How low can the lattice energy of rigid-ion ZnMoO₄ be, over all crystal structures?

Ions are modelled as classical hard spheres with central point charges: Zn²⁺ of radius 0.6 Å, Mo⁶⁺ of radius 0.45 Å and O²⁻ of radius 1.4 Å. Two ions that don't overlap have the energy Z_i Z_j/r, with r in Å, so the unit is e²/(4πε₀ Å), about 14.4 eV. The radii only define a model, which needn't reproduce a real compound. Bound E₀, the infimum of the Ewald energy per formula unit over all periodic arrangements with the composition ZnMoO₄, at any density and with any cell.

Bounds are rounded outwards (lower ones down, upper ones up), and the separate crystals' energies up. Gaps come from the printed bounds, as does the final percentage saved, which is rounded up.

Onsager spreads each charge over its ion's surface. By Newton's theorem no pair energy changes, and the total with the self-energies Z²/(2R) is a nonnegative field energy. So E₀ ≥ −(4/0.6 + 36/0.45 + 16/1.4)/2 ≈ −(6.6667 + 80 + 11.4286)/2 ≥ −49.1. Shells of like sign may overlap, since that only lowers their repulsion. So the cations' shells can grow by δ if the anions' shrink by δ. The best δ solves 4/(0.6 + δ)² + 36/(0.45 + δ)² = 16/(1.4 − δ)², and δ = 0.68 gives E₀ ≥ −(4/1.28 + 36/1.13 + 16/0.72)/2 ≈ −(3.125 + 31.8584 + 22.2222)/2 ≥ −28.61.

The contact distances are Zn–Zn 1.2, Zn–Mo 1.05, Zn–O 2, Mo–Mo 0.9, Mo–O 1.85, O–O 2.8, and the radius ratios are 0.43 and 0.32. Each structure type (or its antitype) below has its free parameters tuned within a range and is shrunk until ions touch. Only the nearest shells are listed.
type | O around Zn | O around Mo | touching, to 0.5% | volume (Å³) | E, at most
zircon (c/a = 1.05) | 4 at 2.00, 4 at 2.85 | 4 at 1.85, 4 at 3.44 | Zn–O, Mo–O | 80.5 | −20.56
TlAlF₄ (c/a = 1.72) | 8 at 3.15, 8 at 3.94 | 6 at 1.98, 16 at 4.43 | O–O | 107 | −20.40
The first is I4₁/amd (origin choice 1) with a = 6.745 and c/a = 1.05, Zn at (0, 0, 0), Mo at (0, 0, 1/2), O at (0, 0.22, 0.344). Separate crystals, ZnO (rock salt type, −3.495) + MoO₃ (ReO₃ type, −18.089), give −21.58, which is lower.
The zircon type lies 8.05 above the better smearing bound. No shells overlap in it, so all of that is field energy.

More generally, replace each pair energy by a smooth h_ij(r) that is no larger beyond contact. If the matrix of Fourier transforms ĥ_ij(k) is positive semidefinite, the sum of h over all pairs and self-pairs is a sum of squares over k, so E₀ ≥ −[h_ZnZn(0) + h_MoMo(0) + 4h_OO(0)]/2. A semidefinite program takes h_ij as a Gaussian-smoothed pair energy plus a polynomial in r² times a Gaussian, and interval arithmetic verifies it. Its dual is the relaxed optimum, a set of neighbour shells (uncertified, and counted only above 0.02 neighbours) that no crystal need have. Gaps are relative to the best lattice energy found.
method | O touching Zn | O touching Mo | h_ZnZn(0), h_MoMo(0), h_OO(0) | lower bound | gap | seconds (per Gaussian width)
ionic radii | – | – | 6.667, 80.000, 2.857 | −49.1 | 128% | –
shifted radii | – | – | 3.125, 31.858, 5.556 | −28.61 | 33% | –
degree 3 | 2.26 | 7.28 | 2.269, 22.274, 5.618 | −23.51 | 8.9% | 1.2
degree 7 | 2.26 | 6.83 | 2.307, 22.710, 5.272 | −23.06 | 6.9% | 2.3
degree 15 | 2.23 | 6.76 | 2.302, 22.666, 5.262 | −23.01 | 6.6% | 4.5
degree 23 | 2.23 | 6.76 | 2.302, 22.665, 5.262 | −23.01 | 6.6% | 9.2
So −23.01 ≤ E₀ ≤ −21.58.

nearest shells | relaxed optimum | zircon type
Zn around Zn | 0.9 at 3.89, 6.98 at 4.81 | 4 at 3.81, 8 at 5.94
Mo around Zn | 2.25 at 3.74, 0.079 at 4.65 | 2 at 3.54, 4 at 3.81
O around Zn | 2.23 at 2.00, 8.79 at 4.03 | 4 at 2.00, 4 at 2.85
Mo around Mo | 7.16 at 3.60, 7.36 at 4.49 | 4 at 3.81, 8 at 5.94
O around Mo | 6.76 at 1.85, 28.7 at 3.88 | 4 at 1.85, 4 at 3.44
O around O | 12.2 at 2.80, 13.7 at 4.28 | 7 at 2.97–2.98, 2 at 3.05
Without the hard cores between like charges, the bound falls to −25.67, and the optimum has O–O pairs at 1.93.

So forming ZnMoO₄ from the separate crystals above can save at most 6.7% of their lattice energy.